Moment hierarchy for the spin-1/2 XY model in a field on the rhombus-decorated tungsten carbide net, h = 1.2

Spins 1/2 with Pauli matrices X, Y, Z sit on the infinite tungsten carbide net with every bond replaced by two paths of two bonds. Its 3D cell has 14 sites (A1, A2, B1 to B12), and B7(−1,0,0) is B7 shifted by (−1,0,0) cells. Each cell's 24 bonds are equivalent, with J = 1: A1–B1, A1–B2, A1–B3, A1–B4, A1–B5, A1–B6, A1–B7(−1,0,0), A1–B8, A1–B9(−1,0,1), A1–B10, A1–B11(0,0,1), A1–B12, A2–B1, A2–B2, A2–B3(0,0,−1), A2–B4(0,−1,−1), A2–B5(1,0,−1), A2–B6(0,−1,−1), A2–B7, A2–B8(0,−1,0), A2–B9, A2–B10(0,−1,0), A2–B11, A2–B12(1,0,0).
H = Σ J (XᵢXⱼ + YᵢYⱼ) − h Σ Zᵢ counts each bond once, with h = 1.2. Bound the ground-state energy per site, e.

Bounds and proved ranges are rounded outwards (lower ends down, upper ends up). Gaps and percentages come from the printed numbers.

Let t be the mean of ⟨XX + YY⟩ over the bonds and m(A), m(B) those of ⟨Z⟩ over each letter's sites. Then e = (12/7)t − (6/35)m(A) − (36/35)m(B). Averaged over spin rotations about z, a bond has ⟨XX⟩ = ⟨YY⟩ = t/2. Squares give a first bound. Products are symmetrized, so that anticommuting strings cancel, and a string outside H is bounded by ±1.
Call A1 site 0 and B1, B2, B3, B4, B5, B6, B8, B10, B12, B7(−1,0,0), B11(0,0,1), B9(−1,0,1) sites 1 to 12, with T₁ = X₀X₁+X₀X₂+X₀X₃+X₀X₄+X₀X₅+X₀X₆+X₀X₇+X₀X₈+X₀X₉+X₀X₁₀+X₀X₁₁+X₀X₁₂+Y₀Y₁+Y₀Y₂+Y₀Y₃+Y₀Y₄+Y₀Y₅+Y₀Y₆+Y₀Y₇+Y₀Y₈+Y₀Y₉+Y₀Y₁₀+Y₀Y₁₁+Y₀Y₁₂ and T₂ = Z₀. For V = −6.87 − 0.38 T₁ + T₂,
  0 ≤ V² = 47.1969 + 5.2212 T₁ − 13.74 T₂ + 0.1444 T₁² − 0.76 T₁T₂ + T₂².
On average T₁ = 12t, T₂ = m(A), T₁² ≤ 312, T₁T₂ = 0 and T₂² = 1, so 62.6544 t − 13.74 m(A) ≥ −93.2497.
Call B1 site 0 and A1, A2 sites 1 to 2, with T₁ = X₀X₁+X₀X₂+Y₀Y₁+Y₀Y₂ and T₂ = Z₀. For V = −1.85 − 0.45 T₁ + T₂,
  0 ≤ V² = 3.4225 + 1.665 T₁ − 3.7 T₂ + 0.2025 T₁² − 0.9 T₁T₂ + T₂².
On average T₁ = 2t, T₂ = m(B), T₁² ≤ 12, T₁T₂ = 0 and T₂² = 1, so 3.33 t − 3.7 m(B) ≥ −6.8525.
Multiplying by 0.01259 and 0.278 and adding gives e ≥ −3.07901 + R, with the remainder R = −0.00028 t + 0.00156 m(A) + 0.00003 m(B) (rounded away from zero). Since t ≤ 2, m(A) ≥ −1 and m(B) ≥ −1, R ≥ −0.00215. So e ≥ −3.0812.

Any state bounds e from above. These repeat a unit along the given cell vectors, perhaps with commuting or disjoint gates on top, so that interval arithmetic can evaluate them on the infinite lattice.
optimized unit | repeated by | e ≤
14 unentangled spins | (1,0,0) (0,1,0) (0,0,1) | −2.0091
14 spins with 24 commuting gates exp(−iθSᶻSᶻ), one a bond, in local axes | (1,0,0) (0,1,0) (0,0,1) | −2.0815
two 14-site clusters | (1,2,0) (1,0,0) (0,0,1) | −2.0550
two 14-site clusters joined by four 4-site gates | (1,1,−1) (1,0,0) (0,1,1) | −2.0755

The matrix ⟨P†Q⟩ over any list of operators is positive semidefinite in every state. A ground state averaged over symmetries keeps its energy, so entries can be equated under translations and 48 point operations, and many vanish or coincide by spin symmetries and time reversal. Optimizing over the remaining entries, or moments, is a semidefinite program, whose dual certificate is verified in interval arithmetic. Lists are centred on A1 and B1, with 1 included, and reach is the sum of an operator's sites' distances from the centre, in bonds. For example, with A1, B1, B2, B3 as sites 0 to 3, the matrix's real part includes
P \ Q | X₀ | X₁ | X₂ | iZ₀Y₂ | iZ₀Y₃
X₀ | 1 | (1/2)t | (1/2)t | (1/2)t | (1/2)t
X₁ | (1/2)t | 1 | ⟨X₁X₂⟩ | 0 | 0
X₂ | (1/2)t | ⟨X₁X₂⟩ | 1 | −⟨Z₀Z₂⟩ | 0
iZ₀Y₂ | (1/2)t | 0 | −⟨Z₀Z₂⟩ | 1 | ⟨Y₂Y₃⟩
iZ₀Y₃ | (1/2)t | 0 | 0 | ⟨Y₂Y₃⟩ | 1

rung | operators added (how many at each centre) | moments | e ≥ | relative gap to −2.0815 | uncertified t, m(A), m(B) | seconds
1 | X, Y, Z to reach 1 (39+9); H's own bond strings to reach 1 (24+4) | 28 | −2.4310 | 17% | −1.38, 0.07, 0.05 | <0.1
2 | X, Y, Z to reach 3 (237+102); H's own bond strings to reach 3 (48+48) | 320 | −2.4310 | 17% | −1.38, 0.07, 0.05 | 0.7
3 | other Pauli strings on bonds to reach 3 (168+168) | 783 | −2.1443 | 3.0% | −0.93, 0.04, 0.53 | 2
4 | X, Y, Z to reach 4 (297+378); H's own bond strings to reach 7 (288+288) | 2175 | −2.1407 | 2.8% | −0.93, 0.04, 0.53 | 33

Starting from rung 3's −2.1443, each group of operators is either dropped or extended by one shell, and the extensions' gains were used to choose rung 4:
operators | e ≥ if dropped | next reach (how many) | moments | e ≥ if extended
X, Y, Z | −2.1943 | 4 (297+378) | 1295 | −2.1431
H's own bond strings | −2.1489 | 5 (168+88) | 1085 | −2.1435
other Pauli strings on bonds | −2.4310 | not run | – | –
Dropping other Pauli strings on bonds costs most, 0.2867 or 457% of that rung's gap. Of the extensions that were run, that of X, Y, Z gains most, 0.0012 or 1.9% of that rung's gap.

Rung 4 raises the −3.0812 worked out above to −2.1407, with a separate certificate that isn't printed. So −2.1407 ≤ e ≤ −2.0815, which is 0.0724 to 0.1316 below the unentangled state's −2.0091. Diagonalizing 14 sites with periods (1,0,0) (0,1,0) (0,0,1) gives an uncertified −2.1556, which the lower bound rules out for the infinite lattice. Minimizing and maximizing a mean under rung 3 and e ≤ −2.0815 bounds it too.
symmetry-averaged mean | rung 4, uncertified | best trial state | proved range
t | −0.925 | −0.894 | −1.029 to −0.768
m(A) | 0.039 | 0.057 | −0.240 to 0.325
m(B) | 0.533 | 0.523 | 0.302 to 0.732
XX on A1–A2 (2 steps) | 0.445 | not run | 0.253 to 0.578
XX on A1–B7 (3 steps) | −0.395 | not run | −0.500 to −0.205
XX on A1–B11 (3 steps) | −0.396 | not run | −0.512 to −0.157
XX on A1–A1(1,0,0) (4 steps) | 0.433 | not run | not run
XX on A1–A1(0,0,1) (4 steps) | 0.431 | not run | not run

At other values of h, rung 3 and a state with commuting gates, its repeating unit and angles chosen afresh for each row, give these bounds, beside the rung's uncertified means:
h | e ≥ | e ≤ | relative gap | t | m(A) | m(B) | XX on A1–A2
0.45 | −1.8873 | −1.8308 | 3.1% | −1.05 | 0.01 | 0.24 | 0.43
0.7 | −1.9511 | −1.8920 | 3.1% | −1.01 | 0.01 | 0.35 | 0.44
0.95 | −2.0378 | −1.9765 | 3.1% | −0.97 | 0.03 | 0.45 | 0.45
1.45 | −2.2683 | −2.2040 | 2.9% | −0.88 | 0.06 | 0.61 | 0.46
1.7 | −2.4074 | −2.3415 | 2.8% | −0.83 | 0.08 | 0.67 | 0.46
2.2 | −2.7223 | −2.6528 | 2.6% | −0.73 | 0.13 | 0.76 | 0.46